Ground-state phase diagram of the hard-core lattice gas on the honeycomb lattice

The infinite honeycomb lattice consists of the integer points (x, y) with x − y not divisible by 3, with metric R² = x² + xy + y². Each site has an occupation n = 0 or 1, and H = Σ V nᵢnⱼ − Σ μ nᵢ, counting each pair once, with couplings labelled by symmetry class. No two particles may form a pair of class 1, 2, 3, 4 or 5.

class | R² | example | pairs per site
1 | 1 | (1,0) to (0,1) | 3/2
2 | 3 | (2,0) to (0,1) | 3
3 | 4 | (−1,0) to (1,0) | 3/2
4 | 7 | (−2,0) to (0,1) | 3
5 | 9 | (−2,0) to (1,0) | 3
6 | 12 | (−2,0) to (0,2) | 3
7 | 13 | (4,0) to (0,1) | 3

Bound the ground-state energy per site, E₀, for all real V₆, V₇ and μ.

With spatial averages θ = ⟨n⟩ and P = ⟨nᵢnⱼ⟩, the energy per site is E = −μθ + 3V₆P₆ + 3V₇P₇. An inequality that holds in every state of a small cluster can be averaged over all the cluster's symmetry images. That makes it a linear constraint on these moments in any configuration, periodic or not. Below, a, b, c, … are the values on a cluster's sites, in order, and brackets give the classes of their pairs.

On the 4-site cluster a (1,−1), b (4,0), c (0,1), d (0,2) [ac, ad, cd excluded; bd in class 6; ab, bc in 7], the integer N = a−b+c+d has ⟨N⟩ = 2θ and ⟨N²⟩ = 4θ − 2P₆ − 4P₇, so N(N−1) ≥ 0 gives L₁ = θ − P₆ − 2P₇ ≥ 0.
On the 12-site cluster a (2,−2), b (0,−1), c (1,−1), d (3,−1), e (−1,0), f (1,0), g (2,0), k (−1,1), l (0,1), m (2,1), o (0,2), p (1,2) [58 pairs excluded; ao, bm, dk, ep in 6; ap, bp, de, em in 7], N = a+b+c+d+e+f+g+k+l+m+o+p has ⟨N⟩ = 12θ and ⟨N²⟩ = 12θ + 8P₆ + 8P₇, so (N−1)(N−2) ≥ 0 gives L₂ = 1 − 12θ + 4P₆ + 4P₇ ≥ 0.
On a (2,−2), b (3,−2), c (0,−1), d (1,−1), e (3,−1), f (−1,0), g (1,0), k (2,0), l (−1,1), m (0,1), o (2,1), p (0,2), r (1,2) [66 pairs excluded; ap, bf, br, co, el, fr in 6; ar, bl, bp, cr, ef, fo in 7], N = a+b+c+d+e+f+g+k+l+m+o+p+r has ⟨N⟩ = 13θ and ⟨N²⟩ = 13θ + 12P₆ + 12P₇, so (N−1)(N−2) ≥ 0 gives L₃ = 1 − 13θ + 6P₆ + 6P₇ ≥ 0.
On a (2,−2), b (3,−2), c (0,−1), d (1,−1), e (3,−1), f (4,−1), g (1,0), k (2,0), l (4,0), m (−1,1), o (0,1), p (2,1), r (3,1), s (0,2), t (1,2), u (3,2), v (1,3), add these lines, whose means follow the arrows:
  −(a + b + f + l + m + v) − 2(d + e + g + k + o + p + r + s + t) → −24θ
  2dr + as + bt + em + ev + fo + ls + mv → 9P₆
  ar + at + bs + dl + fs + lo → 6P₇
  dv + mr − (bu + cf) → 0, in a further class 8, with R² = 16
  cv + mu − (au + cl) → 0, in a further class 10, with R² = 21
Over 60 allowed states the least sum is −2, so L₄ = 2 − 24θ + 9P₆ + 6P₇ ≥ 0.
On a (2,−2), b (0,−1), c (1,−1), d (3,−1), e (4,−1), f (1,0), g (2,0), k (4,0), l (−1,1), m (0,1), o (2,1), p (3,1), r (0,2), s (1,2), t (−1,3), u (1,3), v (2,3), w (0,4), add:
  3(e + k) − 2(c + d + f + g + l + m + o + p + r + s + t + u) → −18θ
  2(cp + ct + dl + du + lu + pt) − 3(em + kr) → 6P₆
  −3(ck + er + eu + km) → −12P₇
  2(cu + dt + lp) − 3(be + kw) → 0, in class 8
  3(bu + cw) − 3(bk + ew) → 0, in class 10
  bw − av → 0, in a further class 11, with R² = 25
Over 90 allowed states the least sum is −2, so L₅ = 1 − 9θ + 3P₆ − 6P₇ ≥ 0.
On a (2,−2), b (3,−2), c (0,−1), d (1,−1), e (3,−1), f (4,−1), g (−1,0), k (1,0), l (2,0), m (4,0), o (−1,1), p (0,1), r (2,1), s (3,1), t (−2,2), u (0,2), v (1,2), w (3,2), β (−1,3), γ (1,3), add:
  −2(c + f + o + s) − 3(g + m) − 4(a + b + d + e + k + l + p + r + u + v) → −54θ
  4(au + bv) + 3(am + bg + gv + mu) + 2(cr + ds + eo + fp) → 28P₆
  4(as + av + bo + bu) + 3(dm + eg + gr + mp) + 2(cv + cβ + fu + fγ) → 36P₇
  2(aw + bt) + cm + fg + gs + mo − 2(cγ + fβ + ow + st) → 0, in class 10
  2gm − 2tw → 0, in class 11
Over 115 allowed states the least sum is −4, so L₆ = 2 − 27θ + 14P₆ + 18P₇ ≥ 0.

These, with the obvious P₆ ≥ 0 and P₇ ≥ 0, enclose a polytope with 9 vertices. As E is linear, its least value at a vertex bounds E₀ from below.

vertex | k with Lₖ = 0 | θ | P₆ | P₇ | E
I | 1 | 0 | 0 | 0 | 0
II | 1, 2 | 1/8 | 1/8 | 0 | (3V₆ − μ)/8
III | 2, 3, 4 | 1/10 | 1/30 | 1/60 | (2V₆ + V₇ − 2μ)/20
IV | 3, 4, 5 | 1/11 | 0 | 1/33 | (V₇ − μ)/11
V | 1, 5 | 1/12 | 0 | 1/24 | (3V₇ − 2μ)/24
VI | 3, 6 | 1/12 | 0 | 1/72 | (V₇ − 2μ)/24
VII | 6 | 2/27 | 0 | 0 | −2μ/27
VIII | 1, 2, 4, 5 | 1/9 | 1/18 | 1/36 | (6V₆ + 3V₇ − 4μ)/36
IX | 2, 3, 6 | 1/10 | 1/20 | 0 | (3V₆ − 2μ)/20

Periodic structures realize these:
I: the empty lattice.
II: particles only at (0,1), with periods (2,2), (−2,4) (8-site 2×2 cell).
III: particles only where 7x − y ≡ 1, 20 mod 30 (20-site cell).
IV: particles only where 4x − y ≡ 1, 17 mod 33 (22-site cell).
V: particles only where 2x + 7y ≡ 1, 14 mod 36 (24-site cell).
VI: particles only where 4x − y ≡ 1, 17 mod 36 (24-site cell).
VII: particles only at (4,−3), (0,1), (5,1), (0,5), with periods (9,0), (0,9) (54-site 3√3×3√3 cell).

No structure was found for VIII or IX, so the bounds do not meet everywhere. At μ = 156, V₆ = 24, V₇ = 29, for example, IX and VI give −12 ≤ E₀ ≤ −283/24, a gap of 1.8% of the range of the realized vertices' energies, −283/24 to 0. A realized vertex is a ground state wherever no adjacent vertex (in brackets) is lower:
I: 3V₆ ≥ μ (II), 3V₇ ≥ 2μ (V), μ ≤ 0 (VII).
II: μ ≥ 3V₆ (I), 6V₇ + μ ≥ 15V₆ (VIII), μ ≥ 9V₆ (IX).
III: 9V₇ + 2μ ≥ 22V₆ (IV), 6V₆ + 3V₇ ≥ μ (VIII), V₆ ≥ V₇ (IX).
IV: 22V₆ ≥ 9V₇ + 2μ (III), 9V₇ + 2μ ≥ 0 (V), 2μ ≥ 13V₇ (VI), 66V₆ ≥ 3V₇ + 8μ (VIII).
V: 2μ ≥ 3V₇ (I), 9V₇ + 2μ ≤ 0 (IV), 12V₆ ≥ 3V₇ + 2μ (VIII).
VI: 13V₇ ≥ 2μ (IV), 2μ ≥ 9V₇ (VII), 18V₆ ≥ 5V₇ + 2μ (IX).
VII: μ ≥ 0 (I), 9V₇ ≥ 2μ (VI), 81V₆ ≥ 14μ (IX).

The last table starts from the box in which each moment has its own range, and admits the Lₖ by cluster size. It counts the region's vertices and those that a structure realizes. The searches whose results were kept took 0.5 s, with candidate clusters and inequalities already listed.

inequalities | vertices | realized | relative volume
none | 8 | 1 | 12300
up to 4 sites | 4 | 1 | 1030
up to 12 sites | 4 | 2 | 1.07
up to 13 sites | 5 | 2 | 1.04
up to 17 sites | 8 | 4 | 1.02
up to 18 sites | 8 | 5 | 1.004
up to 20 sites | 9 | 7 | 1.000